The ³G terms of f⁴ with Coulomb repulsion: a test of Hund's first rule by pair counting

Four electrons occupy the 14 states of one l = 3 shell, as in Pm³⁺, without spin–orbit coupling. They interact with the Slater–Condon parameters F₂ = 340, F₄ = 49 and F₆ = 5 cm⁻¹ (F₂ = F²/225, F₄ = F⁴/1089, F₆ = F⁶/7361.64, and F⁰ is dropped). Bound E, the lowest of the three ³G terms, and compare it with the term that Hund's rules pick.

Bounds are rounded outwards (lower ones down, upper ones up). Gaps and percentages come from the printed numbers.

H = Σ V_λ n_λ, where n_λ counts the pairs of orbital angular momentum λ, and the V_λ for λ = 0, 1, … are
¹S: 60 F₂ + 198 F₄ + 1716 F₆ = 38682
³P: 45 F₂ + 33 F₄ − 1287 F₆ = 10482
¹D: 19 F₂ − 99 F₄ + 715 F₆ = 5184
³F: −10 F₂ − 33 F₄ − 286 F₆ = −6447
¹G: −30 F₂ + 97 F₄ + 78 F₆ = −5057
³H: −25 F₂ − 51 F₄ − 13 F₆ = −11064
¹I: 25 F₂ + 9 F₄ + F₆ = 8946
Hund's term ⁵I occurs once and contains the determinant with m = 3, 2, 1, 0 up. That has n₁ = 3/7, n₃ = 5/3 and n₅ = 82/21, so E(⁵I) = −49455.

Minimizing ⟨H⟩ over mean n_λ ≥ 0, under conditions that every state obeys, bounds E from below. Of the 6 pairs, spin 1 makes Y = n₁ + n₃ + n₅ = S(S + 1)/2 + 3·4·2/8 = 4 triplets. L = 4 fixes X = 2 n₁ + 6 n₂ + 12 n₃ + 20 n₄ + 30 n₅ + 42 n₆ at 20 + 4·2·12 = 116. So E ≥ −43084, at n₃ = 22/9, n₄ = 2 and n₅ = 14/9. The squares of the charge and spin multipoles of rank k ≤ 6 can't be negative: G_k = 4 + 2 Σ R_k n_λ ≥ 0 and G′_k = 12 + 2 (Σ_(λ odd) − 3 Σ_(λ even)) R_k n_λ ≥ 0, with the 6j symbol R_k = 7(−1)^λ{3 3 λ; 3 3 k}. With v particles unpaired (the seniority), the quasi-spin Casimir gives n₀ = (4 − v)(12 − v)/28. Only v = 4 occurs here, so n₀ = 0.

Each step imposes the violated condition that raises the bound most.
1. G₂ = 4 + (60 n₀ + 45 n₁ + 19 n₂ − 10 n₃ − 30 n₄ − 25 n₅ + 25 n₆)/30 is −1/9 there. Imposing G₂ ≥ 0 gives E ≥ −42491, at n₂ = 5/56, n₃ = 19/8, n₄ = 107/56 and n₅ = 13/8.
Now all 12 hold. The linear program's multipliers give a certificate, in which no term after the first is negative in this sector. Using Σ n_λ = 6,
H = −42490.25 + 25546.5 n₀ + 6051.5 n₁ + 6583.5 n₆ + 5343.75 G₂ − 5817 (Y − 4) − 108.0625 (X − 116) ≥ −42490.25.

The best ³G vector in 15 determinants, with n_λ ≈ 0, 0.52, 0.67, 1.15, 1.31, 2.33, 0.03, gives E ≤ −30695. Its excess of 11796 over −42491 comes from the certificate's terms (multiplier times value in the unrounded state), led by 5343.75·1.59 for G₂ (72%) and 6051.5·0.519 for n₁ (27%). The linear program (2 ms) leaves a gap of 63% of 18760, that vector's distance to ⁵I. For O cubic in the fermion operators, O†O + OO† ≥ 0 has no three-body part. These T1 and T2 conditions (80 ms) raise the bound to −38520 (gap 42%).
So 10935 ≤ E − E(⁵I) ≤ 18760 cm⁻¹, with the lower bound from the run with T1 and T2, whose own certificate isn't printed. The ³G terms obey Hund's first rule, as the sum rules already show.

Lower and upper bounds on the lowest term of each of these types, measured from ⁵I:
term | how many | linear program | + T1, T2 | at most
³P | 3 | 10988 | 14847 | 21259
³D | 2 | 9962 | 13637 | 20565
³F | 4 | 8423 | 12463 | 23651
³G | 3 | 6964 | 10935 | 18760
³H | 4 | 5884 | 9134 | 17462
³I | 2 | 4587 | 8126 | 24529
³K | 2 | 3673 | 9311 | 13708
³L | 1 | 4737 | 11743 | 18931
³M | 1 | 11634 | 19670 | 22351